Flux 0 or π in the extended Hubbard model on a chain with four-rings and four sites per cell

Spin-½ electrons move on an infinite one-dimensional lattice with sites A, B, C and D in each cell. Each cell's bonds, with the far end's cell offset in brackets, are of three types:
  α: A–B, A–D
  β: B–C, C–D
  γ: A–A(1)
Coordination numbers are 4 for A, and 2 for B, C and D.

  H = Σ_bonds [−t T_ij + V n_i n_j] + Σ_sites U d_i,

with T_ij = Σ_σ (c†_iσ c_jσ + h.c.), n_i = n_i↑ + n_i↓ and d_i = n_i↑ n_i↓. Here t = 1, V = −0.5 and U = 4. In a second model t has the opposite sign on A–B, in every cell. Which has the lower ground-state energy per site e, at n = 1/4, 1/2, 1, 5/4 and 3/2 electrons per site?

Bounds are rounded outwards (lower ones down, upper ones up). Gaps come from the printed numbers.

Only the product of signs around a ring matters. The mean diagonal element of the k-th power of the matrix −t_ij sums closed walks of k steps. For k = 2 to 6 it is 2.5, 0, 13.5, 0 and 85 in the first model, and 2.5, 0, 9.5, 0 and 49 in the second, so rings of four sites tell them apart.

Lower bounds come from Anderson's argument. In a symmetry-averaged state equivalent terms have equal means, so one cell of H − μ Σ n_i has the same mean as any cluster operator h with the same total coefficient for each type of term. That mean is at least the lowest level of h over all particle numbers. The equivalent sites are B ~ D. In the second model the symmetries may change signs of c, so within a type a hopping on a reversed bond counts with a minus sign. The coefficients are optimized on the sites A0 B0 C0 A1, and then on A0 B0 C0 D0 A1 B1 C1 D1, there with T_ij and S_i·S_j allowed on further pairs (S_i the spin at i), in 3 s a point. Sites are named by position, so B1 is site B of cell 1. Upper bounds are from matrix-product states of bond dimension up to 56. The gap between the two is given relative to the energy that the upper bound gains over uncorrelated sites, filled at random so as to minimize just the on-site terms.

For the first model at n = 1, with sites numbered from 1 as listed, the coefficients on four sites, at μ = 1.17, round to
  h = −2 T_12 − 2 T_23 − T_14 + 4.18 d_1 − 0.18 d_4 + 8 d_2 + 4 d_3 − n_1 n_2 − n_2 n_3 − 0.5 n_1 n_4 − 1.27 n_1 + 0.1 n_4 − 2.34 n_2 − 1.17 n_3.
With 0, 1, 2, … electrons the lowest levels are about 0.00, −4.71, −8.33, −9.98, −10.968, −10.968, −10.16, −7.33, −3.36. The proved minimum gives e ≥ [−10.9685 + 1.17 × 4]/4 ≥ −1.573.

The table's other lower bounds, including all those on 8 sites, come from separate certificates that are not shown. Unless stated otherwise, what follows uses the better lower bound in each row.
n | model | lower bound, 4 sites | lower bound, 8 sites | upper bound | uncorrelated sites | gap
1/4 | first | −0.696 | −0.691 | −0.615 | −0.039 | 13%
1/4 | second | −0.696 | −0.630 | −0.533 | −0.039 | 20%
1/2 | first | −1.212 | −1.109 | −1.043 | −0.156 | 7.4%
1/2 | second | −1.212 | −1.034 | −0.935 | −0.156 | 13%
1 | first | −1.573 | −1.310 | −1.202 | −0.625 | 19%
1 | second | −1.573 | −1.397 | −1.330 | −0.625 | 9.5%
5/4 | first | −1.111 | −0.855 | −0.793 | 0.023 | 7.6%
5/4 | second | −1.111 | −0.936 | −0.856 | 0.023 | 9.1%
3/2 | first | −0.432 | −0.334 | −0.300 | 0.594 | 3.8%
3/2 | second | −0.432 | −0.230 | −0.172 | 0.594 | 7.6%

The second energy minus the first lies, at
  n = 1/4: between −0.630 + 0.615 = −0.015 and −0.533 + 0.691 = 0.158, so these bounds do not decide. The trial energies differ by 0.082.
  n = 1/2: between −1.034 + 1.043 = 0.009 and −0.935 + 1.109 = 0.174, so the first model is lower.
  n = 1: between −1.397 + 1.202 = −0.195 and −1.330 + 1.310 = −0.02, so the second model is lower.
  n = 5/4: between −0.936 + 0.793 = −0.143 and −0.856 + 0.855 = −0.001, so the second model is lower.
  n = 3/2: between −0.230 + 0.300 = 0.07 and −0.172 + 0.334 = 0.162, so the first model is lower.
The 4-site bound has no ring in it, so it cannot tell the models apart. By continuity the two energies cross between n = 1/2 and 1, and between n = 5/4 and 3/2.